19 free fermions in a polyomino of 16 squares

· A B C ·
D E F G ·
H I J K L
M N O P ·

A to P are unit squares. Spinless fermions fill the lowest 19 levels λₙ of the continuum −∇² in their union, which has hard walls. Bound each level and the total energy. How sharp is Yang's inequality?

Bounds are rounded outwards (lower ones down, upper ones up). Gaps and percentages come from the printed bounds.

With area 16, the Li–Yau bound on the sum is 2π×19²/16 ≥ 141.7. Cutting the region into rectangles, and freeing each side that isn't entirely wall, lowers every level. A rectangle's levels are π² times the sum of (half-waves/length)² along x and y:

piece | size | hard on | levels/π²
ABC | 3×1 | left, right, top | (1/3)² + (1/2)² = 13/36; (2/3)² + (1/2)² = 25/36; 1 + (1/2)² = 5/4; too high: (4/3)² + (1/2)² = 73/36
DEFGHIJKMNOP | 4×3 | left, bottom | (1/8)² + (1/6)² = 25/576; (3/8)² + (1/6)² = 97/576; (1/8)² + (1/2)² = 17/64; (3/8)² + (1/2)² = 25/64; (5/8)² + (1/6)² = 241/576; (5/8)² + (1/2)² = 41/64; (1/8)² + (5/6)² = 409/576; (7/8)² + (1/6)² = 457/576; (3/8)² + (5/6)² = 481/576; (7/8)² + (1/2)² = 65/64; (5/8)² + (5/6)² = 625/576; (9/8)² + (1/6)² = 745/576; (1/8)² + (7/6)² = 793/576; (7/8)² + (5/6)² = 841/576; (3/8)² + (7/6)² = 865/576; too high: (9/8)² + (1/2)² = 97/64
L | 1×1 | right, bottom, top | (1/2)² + 1 = 5/4; too high: (3/2)² + 1 = 13/4

Hard partitions raise every level:

piece | size | levels/π²
ABCEFGIJKNOP | 3×4 | (1/3)² + (1/4)² = 25/144; (1/3)² + (1/2)² = 13/36; (2/3)² + (1/4)² = 73/144; (1/3)² + (3/4)² = 97/144; (2/3)² + (1/2)² = 25/36; (2/3)² + (3/4)² = 145/144; 1 + (1/4)² = 17/16; (1/3)² + 1 = 10/9; 1 + (1/2)² = 5/4; (2/3)² + 1 = 13/9; 1 + (3/4)² = 25/16; (1/3)² + (5/4)² = 241/144; (4/3)² + (1/4)² = 265/144; 1 + 1 = 2; (2/3)² + (5/4)² = 289/144; too high: (4/3)² + (1/2)² = 73/36
DHM | 1×3 | 1 + (1/3)² = 10/9; 1 + (2/3)² = 13/9; 1 + 1 = 2; too high: 1 + (4/3)² = 25/9
L | 1×1 | 1 + 1 = 2; too high: 1 + 2² = 5

Crouzeix–Raviart levels μₙ on triangles of diameter at most h give 1/λₙ ≤ 1/μₙ + (0.1893h)² (Liu). This proves λ₂₁ ≥ 20.8, which lets the Lehmann–Goerisch method turn 20 piecewise polynomial Ritz functions into lower bounds. Level by level, there are four lower bounds and two upper ones:

n | ≥ cut | ≥ enclosing 5×4 box | ≥ Liu | ≥ Lehmann | ≤ Ritz | ≤ partitioned
1 | 0.42 | 1.01 | 1.31 | 1.32296 | 1.32297 | 1.72
2 | 1.66 | 2.19 | 3.05 | 3.06843 | 3.06844 | 3.57
3 | 2.62 | 2.86 | 3.43 | 3.45570 | 3.45571 | 5.01
4 | 3.56 | 4.04 | 5.46 | 5.49935 | 5.49936 | 6.65
5 | 3.85 | 4.16 | 5.98 | 6.02992 | 6.02994 | 6.86
6 | 4.12 | 5.94 | 6.61 | 6.66888 | 6.66889 | 9.94
7 | 6.32 | 6.02 | 7.95 | 8.01547 | 8.01549 | 10.49
8 | 6.85 | 6.93 | 9.56 | 9.67728 | 9.67733 | 10.97
9 | 7.00 | 7.13 | 10.00 | 10.12040 | 10.12045 | 10.97
10 | 7.83 | 8.78 | 10.59 | 10.68965 | 10.68969 | 12.34
11 | 8.24 | 9.10 | 11.75 | 11.90419 | 11.90425 | 14.26
12 | 10.02 | 10.26 | 12.39 | 12.53981 | 12.53989 | 14.26
13 | 10.70 | 10.48 | 13.49 | 13.68143 | 13.68155 | 15.43
14 | 12.33 | 11.44 | 14.86 | 15.08642 | 15.08658 | 16.52
15 | 12.33 | 11.86 | 15.37 | 15.60613 | 15.60631 | 18.17
16 | 12.76 | 12.33 | 16.11 | 16.32114 | 16.32182 | 19.74
17 | 13.58 | 13.42 | 16.82 | 17.06162 | 17.06215 | 19.74
18 | 14.41 | 14.82 | 18.12 | 18.43769 | 18.43927 | 19.74
19 | 14.82 | 15.42 | 18.56 | 18.88521 | 18.88709 | 19.81

Below, bracketing sums the cut and partitioned columns, and the finer Liu row and the last row sum theirs. The other rows are separate runs. Rows with a polynomial degree use Lehmann–Goerisch and Ritz, on meshes that are plain or graded towards the re-entrant corners. Liu's totals are compared with the last upper bound.

method | size | total ≥ | total ≤ | gap/upper | time
bracketing | 3 and 3 pieces | 153 | 237 | 35% | –
Liu, h = 0.50 | 366 edges | 171.0 | – | 16% | 70 ms
Liu, h = 0.13 | 6072 edges | 201.4 | – | 1.3% | 0.9 s
degree 2 | 111 functions | no bound, as Ritz value 20 is 23.44 | 215.9 | – | 8 ms
degree 3 | 262 functions | 199.5 | 205.1 | 2.7% | 30 ms
degree 3, graded | 568 functions | 201.4 | 204.7 | 1.6% | 50 ms
degree 5, graded | 2496 functions | 204.0716 | 204.0772 | 0.0027% | 0.2 s

In the plane, Yang's second inequality limits each level to three times the mean of those before it. For n = 2 to 19, the Ritz values make that at most 3.97, 6.59, 7.85, 10.1, 11.7, 13.1, 14.6, 16.5, 18.0, 19.4, 20.9, 22.3, 23.7, 25.3, 26.7, 28.1, 29.5, 30.9. It comes closest at n = 2, where Lehmann's bound is 77% of the limit.